Freezing one spin at a time: a lower bound for a C₁₄H₈ dianion with two squares and two hexagons in the Hubbard model

The neutral parent is C₁₄H₈, with the SMILES C1=CC2=CC3=C4C=CC4=CC=C3C=C12. Its 14 carbons, numbered in that order, have one π orbital each, and the 17 bonds are 1–2–…–14, 1–14, 3–14, 5–12 and 6–9. The Hamiltonian is H = −t Σ hᵢⱼ + U Σ nᵢ↑nᵢ↓, where hᵢⱼ = Σσ (c†ᵢσ cⱼσ + h.c.) hops along a bond. Here t = 1 and U = 2, so energies are in units of t.

We bound E₀, the lowest energy of this finite lattice model with 16 π electrons, from below using only 14×14 matrices.

Bounds are rounded outwards (lower ones down, upper ones up), unless marked “about”. Gaps and percentages come from the printed numbers.

The Hückel levels are ±2.529, ±2.226, ±1.651, ±1.345, ±0.958, ±0.393 and ±0.212, so 16 free electrons close a shell below a gap of 0.181. Minimizing the one-body part and the interaction separately gives about −14.20. From above, the best determinant found, which breaks spin symmetry with |n↑ − n↓| up to 0.44, gives −9.099 and a matrix-product state of bond dimension 200 gives E₀ ≤ −9.877, a correlation energy of 0.778.

Every multiplet has a state with eight electrons of each spin. Write H = H↑ + H↓, where H↑ has the up spins' one-body terms and half of the interaction. The down electrons don't move in H↑ (a Falicov–Kimball model), so its minimum is found by freezing them on eight atoms, raising those by 1, and filling the lowest eight levels. H↓ has the same minimum. There are 3,003 patterns, and all were bounded in interval arithmetic in 0.3 s. These are the lowest eight and the highest two. A bond is cut if just one of its ends holds a frozen electron.

frozen on | equivalent patterns | bonds cut | moving electrons there | energy ≥
{2, 4, 5, 6, 10, 12, 13, 14} | 1 | 10 | 3.42 | −5.2536
{1, 3, 4, 5, 6, 10, 12, 13} | 1 | 10 | 3.48 | −5.2520
{2, 4, 5, 6, 9, 10, 12, 14} | 1 | 11 | 3.36 | −5.2481
{2, 4, 5, 9, 10, 12, 13, 14} | 1 | 10 | 3.49 | −5.2445
{1, 3, 5, 9, 10, 11, 12, 13} | 1 | 10 | 3.41 | −5.2441
{1, 3, 4, 5, 9, 10, 12, 13} | 1 | 10 | 3.50 | −5.2426
{1, 3, 5, 6, 9, 10, 12, 13} | 1 | 11 | 3.41 | −5.2412
{2, 4, 5, 7, 10, 12, 13, 14} | 1 | 11 | 3.44 | −5.2397
{1, 2, 6, 7, 8, 9, 13, 14} | 1 | 5 | not unique | −4.6524
{1, 2, 6, 7, 8, 9, 10, 11} | 1 | 4 | not unique | −4.6292

With {2, 4, 5, 6, 10, 12, 13, 14} frozen, the filled levels are −2.045, −1.800, −1.177, −0.659, −0.362, 0, 0.144 and 0.645, and the next is 1.143. Before rounding, the filled levels add up to the table's first energy, so E₀ ≥ 2×(−5.2536) = −10.5072. That closes 85% of the distance from −14.20 to the upper bound and leaves 81% of the correlation energy.

Nothing yet makes the frozen and the moving electrons share one density, as the two spins do at Sᶻ = 0 in any multiplet. Adding Σ wᵢ(nᵢ↑ − nᵢ↓) to H↑ and subtracting it from H↓ leaves H unchanged, and keeps the halves mirror images. A moving electron now pays wᵢ and a frozen one −wᵢ. The table gives densities per spin and atom for the pattern above, each rounded on its own, and tuned values of w, with w₁ = 0.

atom | frozen | moving | trial state | w
1 | 0 | 0.78 | 0.54 | 0
2 | 1 | 0.28 | 0.54 | 0.01
3 | 0 | 0.72 | 0.55 | −0.04
4 | 1 | 0.37 | 0.53 | −0.06
5 | 1 | 0.53 | 0.55 | −0.08
6 | 1 | 0.50 | 0.60 | −0.01
7 | 0 | 0.79 | 0.64 | 0.01
8 | 0 | 0.85 | 0.63 | 0.02
9 | 0 | 0.71 | 0.60 | −0.02
10 | 1 | 0.35 | 0.55 | −0.07
11 | 0 | 0.73 | 0.59 | −0.05
12 | 1 | 0.43 | 0.56 | −0.08
13 | 1 | 0.52 | 0.54 | −0.06
14 | 1 | 0.43 | 0.56 | −0.03

lowest patterns now | bonds cut | filled levels' sum ≥ | Σw over the pattern | energy ≥
{1, 3, 4, 5, 6, 8, 10, 13} | 13 | −5.4687 | −0.3 | −5.1687
{1, 3, 4, 6, 8, 9, 10, 12} | 12 | −5.4278 | −0.26 | −5.1678
{2, 4, 7, 9, 10, 12, 13, 14} | 13 | −5.4676 | −0.3 | −5.1676
{2, 3, 4, 7, 9, 10, 12, 14} | 12 | −5.4454 | −0.28 | −5.1654
{1, 2, 3, 5, 6, 8, 11, 13} | 13 | −5.3753 | −0.21 | −5.1653
{2, 4, 5, 7, 9, 10, 12, 14} | 14 | −5.4847 | −0.32 | −5.1647

So E₀ ≥ 2×(−5.1687) = −10.3374, and the gap shrinks by 27%, to 59% of the correlation energy. For other U and electron numbers N the same steps give:

U | N | a lowest pattern at w = 0 | bonds cut | E₀ ≥ | with tuned w | E₀ ≤ (determinant)
−4 | 16 | {1, 3, 5, 7, 8, 9, 11, 13} | 15 | −41.791 | −41.704 | −38.945
0.5 | 16 | {1, 3, 4, 5, 10, 12, 13, 14} | 6 | −16.136 | −16.013 | −15.894
4 | 16 | {3, 4, 5, 6, 8, 10, 12, 14} | 11 | −4.389 | −4.033 | −1.223
8 | 16 | {4, 5, 6, 8, 9, 10, 12, 14} | 9 | 5.806 | 6.245 | 9.834
16 | 16 | {1, 2, 3, 4, 5, 6, 12, 14} | 5 | 23.196 | 23.596 | 26.848
2 | 14 | {1, 3, 5, 7, 9, 11, 13} | 17 | −13.558 | −13.558 | −11.881
2 | 18 | {3, 5, 6, 9, 10, 11, 12, 13, 14} | 6 | −7.231 | −6.682 | −5.749